The saturation field of the ionic Hubbard model on the honeycomb lattice

Spin-½ electrons move on an infinite two-dimensional lattice with sites A and B in each cell. Each cell's bonds, with the far end's cell offset in brackets, are A–B, B–A(1,0), B–A(0,1). Each site has three bonds.

  H = −Σ_bonds t T_ij + Σ_sites [U d_i + ε n_i],

with T_ij = Σ_σ (c†_iσ c_jσ + h.c.), n_i = n_i↑ + n_i↓ and d_i = n_i↑ n_i↓. Here t = 1 and U = 2; ε = −0.5 on A; ε = 0.5 on B. There is n = 1 electron per site. A field adds −ω times the total Sᶻ. What is the least ω = ω_c at which the state with all spins up is a ground state?

Bounds are rounded outwards (lower ones down, upper ones up), and Lanczos's values of Δ up; a tiny safety margin can shift even round values. Percentages come from the printed bounds.

A lower bound on ω_c. The polarized state cannot hop, and is an eigenstate of H with energy 0 per site. If one flipped spin changes H by Δ, a dilute gas of them wins for ω < −Δ. Apply S⁻_A − S⁻_B, summed over the cells R with phase exp(ik·R) at k = (0, 0). Lanczos's recursion from this state has the diagonal elements 0, 2, 2, 2, 2 and squared couplings 12, 9, 32/3, 9. Two vectors give Δ = 1 − √(1 + 12) ≤ −2.6055, and further ones −3.3142, −3.6609 and −3.8289.
A larger basis has every configuration, up to translation, that H reaches in a few steps from a flip within one site. With 128 of them, the lowest Δ is about −3.985 at k = (0, 0), −3.619 at (0, π/2), −2.783 at (0, π), −3.502 at (π/3, −π/3), −2.351 at (2π/3, −2π/3), −3.350 at (2π/3, 2π/3) and −2.948 at (π, π/2). At k = (0, 0) the proved bounds are:
steps | configurations | ω_c is at least
1 | 8 | 2.6841
2 | 20 | 3.3142
3 | 38 | 3.6951
4 | 62 | 3.8411
6 | 128 | 3.9845
9 | 272 | 4.0549
12 | 470 | 4.0772
The flip can also fall apart. A hole at k = (0, 0) changes H by at most −3.0413, and a distant down electron at k = (0, 0) by at most −1.0413, so ω_c ≥ 4.0826, which is better.

An upper bound. Spread the terms of one cell of H − ωSᶻ − μ Σ n_i over equivalent places in a cluster operator h. The whole is then a positive sum of symmetric copies of h, so if all spins up is lowest in each, it is an exact ground state. The table has the least ω for which this was proved, with each type of term's total shared equally and with the shares optimized. Sites are named by position, so B10 is site B of cell (1,0).
row | sites | bonds | equal weights | optimized | excess over 4.0826 | seconds
(a) | A00 B00 | 1 | 5.142 | 5.142 | 26% | <0.1
(b) | A00 B00 A01 | 2 | 4.821 | 4.821 | 18% | <0.1
(c) | A00 B00 A01 A10 | 3 | 4.653 | 4.653 | 14% | 0.1
(d) | A01 B01 A10 B10 A11 | 4 | 5.048 | 4.588 | 12% | 0.2
(e) | A00 B00 A01 B01 A10 | 4 | 5.474 | 4.571 | 12% | 0.3
(f) | B00 A01 B01 A10 B10 A11 | 6 | 4.539 | 4.539 | 11% | 0.5
(g) | A01 B01 A02 B10 A11 B11 | 5 | 5.868 | 4.512 | 11% | 1
(h) | A00 B00 A01 B01 A10 B10 A11 | 7 | 4.751 | 4.471 | 9.5% | 3
(i) | A01 B01 A02 B02 B10 A11 B11 | 6 | 5.735 | 4.461 | 9.3% | 3

Row (a), with sites numbered from 1 as listed, has bonds 12. At ω = 5.15 and μ = 0.477, take
  h = −3 T_12 + 2 d_1 + 2 d_2 − 0.977 n_1 + 0.023 n_2 − 5.15 Sᶻ_1 − 5.15 Sᶻ_2.
All spins up has −6.104. With Sᶻ lower by ½, 1, 3/2, … the lowest levels exceed that by about 0.01, 0.008, 5.16, 10.30. So ω_c ≤ 5.15. The table's 5.142 has a separate certificate, not shown, with less rounded coefficients.

Row (b) has bonds 12 23. At ω = 4.83 and μ = 1.369, take
  h = −3(T_12 + T_23)/2 + 2(d_1 + d_3)/2 + 2 d_2 − 1.869(n_1 + n_3)/2 − 0.869 n_2 − 4.83(Sᶻ_1 + Sᶻ_3)/2 − 4.83 Sᶻ_2.
All spins up has −7.568. The levels exceed that by about 0.003, 0.006, 1.00, 2.28, 6.32, 9.66. So ω_c ≤ 4.83. The table's 4.821 has a separate certificate.

Row (d) has bonds 12 25 34 45. At ω = 4.59 and μ = 1.177, take
  h = −0.86(T_12 + T_34)/2 − 2.14(T_25 + T_45)/2 + 0.224(d_1 + d_3)/2 + 1.776 d_5 + 2(d_2 + d_4)/2 − 0.371(n_1 + n_3)/2 − 1.306 n_5 − 0.677(n_2 + n_4)/2 − 1.324(Sᶻ_1 + Sᶻ_3)/2 − 3.266 Sᶻ_5 − 4.59(Sᶻ_2 + Sᶻ_4)/2.
All spins up has −6.944. The levels exceed that by about 0.0005, 0.0009, 0.11, 0.37, 0.81, 1.39, 2.77, 3.92, 6.77, 9.18. So ω_c ≤ 4.59. The table's 4.588 has a separate certificate.

Row (f) has bonds 12 14 23 36 45 56. At ω = 4.54 and μ = 1, take
  h = −3(T_12 + T_14 + T_23 + T_36 + T_45 + T_56)/6 + 2(d_2 + d_4 + d_6)/3 + 2(d_1 + d_3 + d_5)/3 − 1.5(n_2 + n_4 + n_6)/3 − 0.5(n_1 + n_3 + n_5)/3 − 4.54(Sᶻ_2 + Sᶻ_4 + Sᶻ_6)/3 − 4.54(Sᶻ_1 + Sᶻ_3 + Sᶻ_5)/3.
All spins up has −6.54. The levels exceed that by about 0.08, 0.0005, 0.45, 0.66, 1.13, 1.37, 2.64, 3.68, 4.99, 6.05, 7.64, 9.08. So ω_c ≤ 4.54. The table's 4.539 has a separate certificate.

Row (i) is best, and equal weights reach only 4.539. Result: 4.0826 ≤ ω_c ≤ 4.461. So no larger complex can lie more than 0.3784 per flip below the best of the trial states. The upper bound comes from row (i), by a separate certificate that is not shown.